Adding strictly correlated electrons to 8 sites of a triangular lattice

A finite lattice model has any number of electrons, at most one per site. Along two unit vectors at 60°, the sites are A (1,0), B (0,1), C (5,0), D (4,1), E (5,1), F (3,2), G (4,2), H (3,3):

   A       C
  B       D E
         F G
          H

The Coulomb pair energy 36/r is rounded to w = 36, 21, 18, 14, 10, 10, 9, 8, 8, 7 at squared distances r² = 1, 3, 4, 7, 12, 13, 16, 19, 21, 25. For 0 ≤ x ≤ 0.8 the mean occupations are ρ = A x, B 0.2 + x, C 0.5, D 0.7, E 0.6, F 0.5, G 0.7, H 0.4. A plan is a mixture of configurations (lists of occupied sites) with these means, and V(x) is the least mean repulsion of any plan.

The pair energies are
   B C  D  E  F  G  H
A 36 9 10  8 10  8  8
B    8  9  7 10  8  8
C      36 36 18 21 14
D         36 36 36 21
E            21 36 18
F               36 36
G                  36

Lower bounds. For a potential u on the sites, let c be the least of repulsion minus summed u over the 256 configurations. Averaging over a plan gives V(x) ≥ c + Σ u_i ρ_i(x), a line of slope u_A + u_B. Each u below is optimal at the stated x, and a configuration that attains c is in brackets.
1. At x = 0, u = (26, 25, 75, 108, 93, 94, 108, 75) has c = 119 − 321 = −202 (AEFG) and Σuρ = 326.5 + 51x, so V ≥ 124.5 + 51x.
2. At x = 0.8, u = (71, 69, 92, 125, 108, 111, 123, 90) has c = 268 − 570 = −302 (ABCDGH) and Σuρ = 389.7 + 140x, so V ≥ 87.7 + 140x.
3. Lines 1 and 2 cross at x ≈ 0.41, where u = (62, 60, 84, 117, 101, 102, 115, 82) has c = 194 − 455 = −261 (ABDEG) and Σuρ = 360.8 + 122x, so V ≥ 99.8 + 122x.
4. Lines 1 and 3 cross at x ≈ 0.35, where u = (36, 34, 84, 117, 101, 102, 115, 82) has c = 199 − 434 = −235 (ACDGH) and Σuρ = 355.6 + 70x, so V ≥ 120.6 + 70x.
5. Lines 2 and 3 cross at x ≈ 0.67, where u = (64, 62, 85, 118, 101, 104, 116, 83) has c = 164 − 431 = −267 (ABCFG) and Σuρ = 364.5 + 126x, so V ≥ 97.5 + 126x.
6. Lines 1 and 4 cross at x ≈ 0.21, where u = (35, 33, 84, 116, 101, 101, 115, 82) has c = 199 − 432 = −233 (ACDGH) and Σuρ = 354.2 + 68x, so V ≥ 121.2 + 68x.
7. Lines 3 and 5 cross at x ≈ 0.58, where u = (63, 61, 84, 118, 101, 104, 116, 83) has c = 194 − 459 = −265 (ABDEG) and Σuρ = 363.8 + 124x, so V ≥ 98.8 + 124x.
8. Lines 1 and 6 cross at x ≈ 0.19, where u = (27, 25, 76, 108, 93, 93, 107, 74) has c = 102 − 303 = −201 (ACFG) and Σuρ = 325.4 + 52x, so V ≥ 124.4 + 52x.

Upper bounds. At both ends, and wherever the highest line changes, a plan attains it:
x = 0: 0.3 CDGH + 0.2 DEF + 0.1 BDEG + 0.1 BDEH + 0.1 CEFG + 0.1 CFG + 0.1 EFG costs 0.3·164 + 0.2·93 + 0.1·132 + 0.1·99 + 0.1·168 + 0.1·75 + 0.1·93 = 124.5.
Lines 1 and 8, x = 0.1: 0.2 BDEH + 0.2 CDGH + 0.1 AEFG + 0.1 BDEG + 0.1 CDFG + 0.1 CEFG + 0.1 CFG + 0.1 DEF costs 0.2·99 + 0.2·164 + 0.1·119 + 0.1·132 + 0.1·183 + 0.1·168 + 0.1·75 + 0.1·93 = 129.6.
Lines 8 and 6, x = 3.2/16 = 0.2: 0.3 BDEH + 0.2 CDFG + 0.1 ACFG + 0.1 AEFG + 0.1 BDEG + 0.1 CDGH + 0.1 CEFG costs 0.3·99 + 0.2·183 + 0.1·102 + 0.1·119 + 0.1·132 + 0.1·164 + 0.1·168 = 134.8.
Lines 6 and 4, x = 0.6/2 = 0.3: 0.3 BDEH + 0.2 CDFG + 0.1 ACEFG + 0.1 ACFG + 0.1 AEFG + 0.1 BCDGH + 0.1 BDEG costs 0.3·99 + 0.2·183 + 0.1·203 + 0.1·102 + 0.1·119 + 0.1·197 + 0.1·132 = 141.6.
Lines 4 and 3, x = 20.8/52 = 0.4: 0.2 BCDGH + 0.2 BDEF + 0.1 ACDGH + 0.1 ACEFG + 0.1 ACFG + 0.1 AEFG + 0.1 BDEG + 0.1 BDEH costs 0.2·197 + 0.2·119 + 0.1·199 + 0.1·203 + 0.1·102 + 0.1·119 + 0.1·132 + 0.1·99 = 148.6.
Lines 3 and 7, x = 1/2 = 0.5: 0.3 BCDGH + 0.2 BDEF + 0.1 ABDEG + 0.1 ABDEH + 0.1 ACEFG + 0.1 ACFG + 0.1 AEFG costs 0.3·197 + 0.2·119 + 0.1·194 + 0.1·161 + 0.1·203 + 0.1·102 + 0.1·119 = 160.8.
Lines 7 and 5, x = 1.3/2 = 0.65: 0.3 ABDEH + 0.2 BCDFG + 0.1 ABDEG + 0.1 ABEFG + 0.1 ACFG + 0.1 BCDGH + 0.05 ACEFG + 0.05 BCEFG costs 0.3·161 + 0.2·218 + 0.1·194 + 0.1·180 + 0.1·102 + 0.1·197 + 0.05·203 + 0.05·201 = 179.4.
Lines 5 and 2, x = 9.8/14 = 0.7: 0.3 ABDEH + 0.2 BCDFG + 0.1 ABCFG + 0.1 ABDEG + 0.1 ABEFG + 0.1 ACEFG + 0.1 BCDGH costs 0.3·161 + 0.2·218 + 0.1·164 + 0.1·194 + 0.1·180 + 0.1·203 + 0.1·197 = 185.7.
x = 0.8: 0.3 ABDEH + 0.2 BCDFG + 0.1 ABCDGH + 0.1 ABCEFG + 0.1 ABCFG + 0.1 ABDEG + 0.1 ABEFG costs 0.3·161 + 0.2·218 + 0.1·268 + 0.1·272 + 0.1·164 + 0.1·194 + 0.1·180 = 199.7.
Mixing neighbouring plans attains it in between, so V is exact throughout. Its greatest sag below its end-to-end chord is 13.5, and relative to that the largest gap was 34% with 2 lines, 20% with 3, 2.9% with 4, 1.4% with 5, 1.1% with 6 and 0.70% with 7.

At a kink two potentials are optimal, so their difference stops a combination of counts n from fluctuating:
x | slope | in every optimal plan
0.1 | 51 → 52 | n(AC) − n(FGH) = −1
0.2 | 52 → 68 | n(ABCDEFGH) = 4
0.3 | 68 → 70 | n(ABDF) = 2
0.4 | 70 → 122 | n(AB) = 1
0.5 | 122 → 124 | 2n(F) + n(ABDGH) = 4
0.65 | 124 → 126 | n(ABC) = 2
0.7 | 126 → 140 | n(ABCDEFGH) = 5
For any bias b between 70 and 122, V(x) − bx is least at x = 0.4. Of the slope's overall rise of 89, the kinks where the total number is sharp carry 16 at x = 0.2 (four electrons) and 14 at x = 0.7 (five electrons).